Kerr modes with hopping on a tree of five sites

The a are boson annihilation operators, with no limit on the numbers n = a†a. Enclose the lowest eigenvalue E₀ of
  (a) H = −4a₁†a₁ − 8a₂†a₂ − 4a₃†a₃ − 8a₄†a₄ − 8a₅†a₅ + a₁†²a₁² + a₂†²a₂² + a₃†²a₃² + 3a₄†²a₄² + a₅†²a₅² − (6a₁ + 3a₂ + 6a₃ + 3a₄ + 3a₅ + 2a₂†a₁ + 2a₃†a₂ + 3a₄†a₂ + 3a₅†a₄ + h.c.)
  (b) H = 6a₁†a₁ + 2a₂†a₂ + 6a₃†a₃ + 6a₄†a₄ − 2a₅†a₅ + a₁†²a₁² + 2a₂†²a₂² + a₃†²a₃² + a₄†²a₄² + 2a₅†²a₅² − (3a₁ + 4a₂ + 3a₃ + 6a₄ + 3a₅ + 6a₂†a₁ + 6a₃†a₂ + 2a₄†a₂ + 6a₅†a₄ + h.c.)
  (c) H = −4a₁†a₁ − 2a₂†a₂ − 4a₃†a₃ + 2a₄†a₄ − 4a₅†a₅ + 2a₁†²a₁² + a₂†²a₂² + 2a₃†²a₃² + a₄†²a₄² + 3a₅†²a₅² − (6a₁ + 3a₂ + 3a₅ + 3a₂†a₁ + 4a₃†a₂ + 6a₄†a₂ + 4a₅†a₄ + h.c.)

Bounds are rounded outwards (lower ones down, upper ones up). Percentages come from the rounded numbers as printed.

(a) With |A|² = A†A, put each term that changes the n's into a square:
  (1/6)|4a₁ − 3a₂|² = (8/3)a₁†a₁ + (3/2)a₂†a₂ − (2a₂†a₁ + h.c.)
  (1/6)|3a₂ − 4a₃|² = (3/2)a₂†a₂ + (8/3)a₃†a₃ − (2a₃†a₂ + h.c.)
  (1/2)|2a₂ − 3a₄|² = 2a₂†a₂ + (9/2)a₄†a₄ − (3a₄†a₂ + h.c.)
  (1/4)|4a₄ − 3a₅|² = 4a₄†a₄ + (9/4)a₅†a₅ − (3a₅†a₄ + h.c.)
  3|−2 + a₁|² = 12 + 3a₁†a₁ − (6a₁ + h.c.)
  |−3 + a₂|² = 9 + a₂†a₂ − (3a₂ + h.c.)
  3|−2 + a₃|² = 12 + 3a₃†a₃ − (6a₃ + h.c.)
  (3/2)|−2 + a₄|² = 6 + (3/2)a₄†a₄ − (3a₄ + h.c.)
  (3/2)|−2 + a₅|² = 6 + (3/2)a₅†a₅ − (3a₅ + h.c.)
Since a†²a² = n(n − 1), what is left is −45 and a function of each whole number n:
  n₁(n₁ − 1) − (29/3)n₁ ≥ −85/3, at n₁ = 5
  n₂(n₂ − 1) − 14n₂ ≥ −56, at n₂ = 7
  n₃(n₃ − 1) − (29/3)n₃ ≥ −85/3, at n₃ = 5
  3n₄(n₄ − 1) − 18n₄ ≥ −36, at n₄ = 3
  n₅(n₅ − 1) − (47/4)n₅ ≥ −81/2, at n₅ = 6
The squares are nonnegative, so adding all this gives E₀ ≥ −1405/6 ≥ −234.1667.

For an upper bound, take coherent states with α = (2.2, 2.6, 2.2, 1.8, 2.4), which replace each a and a† by its α. Then ⟨H⟩ = −4·4.84 − 8·6.76 − 4·4.84 − 8·3.24 − 8·5.76 + 23.4256 + 45.6976 + 23.4256 + 3·10.4976 + 33.1776 − 12·2.2 − 6·2.6 − 12·2.2 − 6·1.8 − 6·2.4 − 4·5.72 − 4·5.72 − 6·4.68 − 6·4.32 = −200.9408.

Hence −234.1667 ≤ E₀ ≤ −200.9408, a gap of 17% of the trial energy's depth below the vacuum (at 0).

(b) Take
  (1/2)|4a₁ − 3a₂|² = 8a₁†a₁ + (9/2)a₂†a₂ − (6a₂†a₁ + h.c.)
  (1/2)|3a₂ − 4a₃|² = (9/2)a₂†a₂ + 8a₃†a₃ − (6a₃†a₂ + h.c.)
  2|a₂ − a₄|² = 2a₂†a₂ + 2a₄†a₄ − (2a₄†a₂ + h.c.)
  6|a₄ − a₅|² = 6a₄†a₄ + 6a₅†a₅ − (6a₅†a₄ + h.c.)
  (1/2)|−3 + 2a₁|² = 9/2 + 2a₁†a₁ − (3a₁ + h.c.)
  2|−2 + a₂|² = 8 + 2a₂†a₂ − (4a₂ + h.c.)
  (1/2)|−3 + 2a₃|² = 9/2 + 2a₃†a₃ − (3a₃ + h.c.)
  (2/5)|−5 + 3a₄|² = 10 + (18/5)a₄†a₄ − (6a₄ + h.c.)
  (3/2)|−2 + a₅|² = 6 + (3/2)a₅†a₅ − (3a₅ + h.c.)
What is left is −33 and
  n₁(n₁ − 1) − 4n₁ ≥ −6, at n₁ = 2
  2n₂(n₂ − 1) − 11n₂ ≥ −21, at n₂ = 3
  n₃(n₃ − 1) − 4n₃ ≥ −6, at n₃ = 2
  n₄(n₄ − 1) − (28/5)n₄ ≥ −54/5, at n₄ = 3
  2n₅(n₅ − 1) − (19/2)n₅ ≥ −33/2, at n₅ = 3
So E₀ ≥ −933/10 = −93.3.

For an upper bound, take coherent states with α = (1.4, 1.8, 1.4, 1.6, 1.6). Then ⟨H⟩ = 6·1.96 + 2·3.24 + 6·1.96 + 6·2.56 − 2·2.56 + 3.8416 + 2·10.4976 + 3.8416 + 6.5536 + 2·6.5536 − 6·1.4 − 8·1.8 − 6·1.4 − 12·1.6 − 6·1.6 − 12·2.52 − 12·2.52 − 4·2.88 − 12·2.56 = −74.1408.

Hence −93.3 ≤ E₀ ≤ −74.1408, a gap of 26% of the trial energy's depth below the vacuum (at 0).

(c) Take
  (1/2)|3a₁ − 2a₂|² = (9/2)a₁†a₁ + 2a₂†a₂ − (3a₂†a₁ + h.c.)
  (2/3)|2a₂ − 3a₃|² = (8/3)a₂†a₂ + 6a₃†a₃ − (4a₃†a₂ + h.c.)
  (3/10)|4a₂ − 5a₄|² = (24/5)a₂†a₂ + (15/2)a₄†a₄ − (6a₄†a₂ + h.c.)
  (2/3)|2a₄ − 3a₅|² = (8/3)a₄†a₄ + 6a₅†a₅ − (4a₅†a₄ + h.c.)
  3|−2 + a₁|² = 12 + 3a₁†a₁ − (6a₁ + h.c.)
  |−3 + a₂|² = 9 + a₂†a₂ − (3a₂ + h.c.)
  (1/2)|−3 + 2a₅|² = 9/2 + 2a₅†a₅ − (3a₅ + h.c.)
What is left is −51/2 and
  2n₁(n₁ − 1) − (23/2)n₁ ≥ −45/2, at n₁ = 3
  n₂(n₂ − 1) − (187/15)n₂ ≥ −679/15, at n₂ = 7
  2n₃(n₃ − 1) − 10n₃ ≥ −18, at n₃ = 3
  n₄(n₄ − 1) − (49/6)n₄ ≥ −125/6, at n₄ = 5
  3n₅(n₅ − 1) − 12n₅ ≥ −18, at n₅ = 2
So E₀ ≥ −1501/10 = −150.1.

For an upper bound, take coherent states with α = (1.8, 2.6, 1.6, 2, 1.4). Then ⟨H⟩ = −4·3.24 − 2·6.76 − 4·2.56 + 2·4 − 4·1.96 + 2·10.4976 + 45.6976 + 2·6.5536 + 16 + 3·3.8416 − 12·1.8 − 6·2.6 − 6·1.4 − 6·4.68 − 8·4.16 − 12·5.2 − 8·2.8 = −120.9952.

Hence −150.1 ≤ E₀ ≤ −120.9952, a gap of 24% of the trial energy's depth below the vacuum (at 0).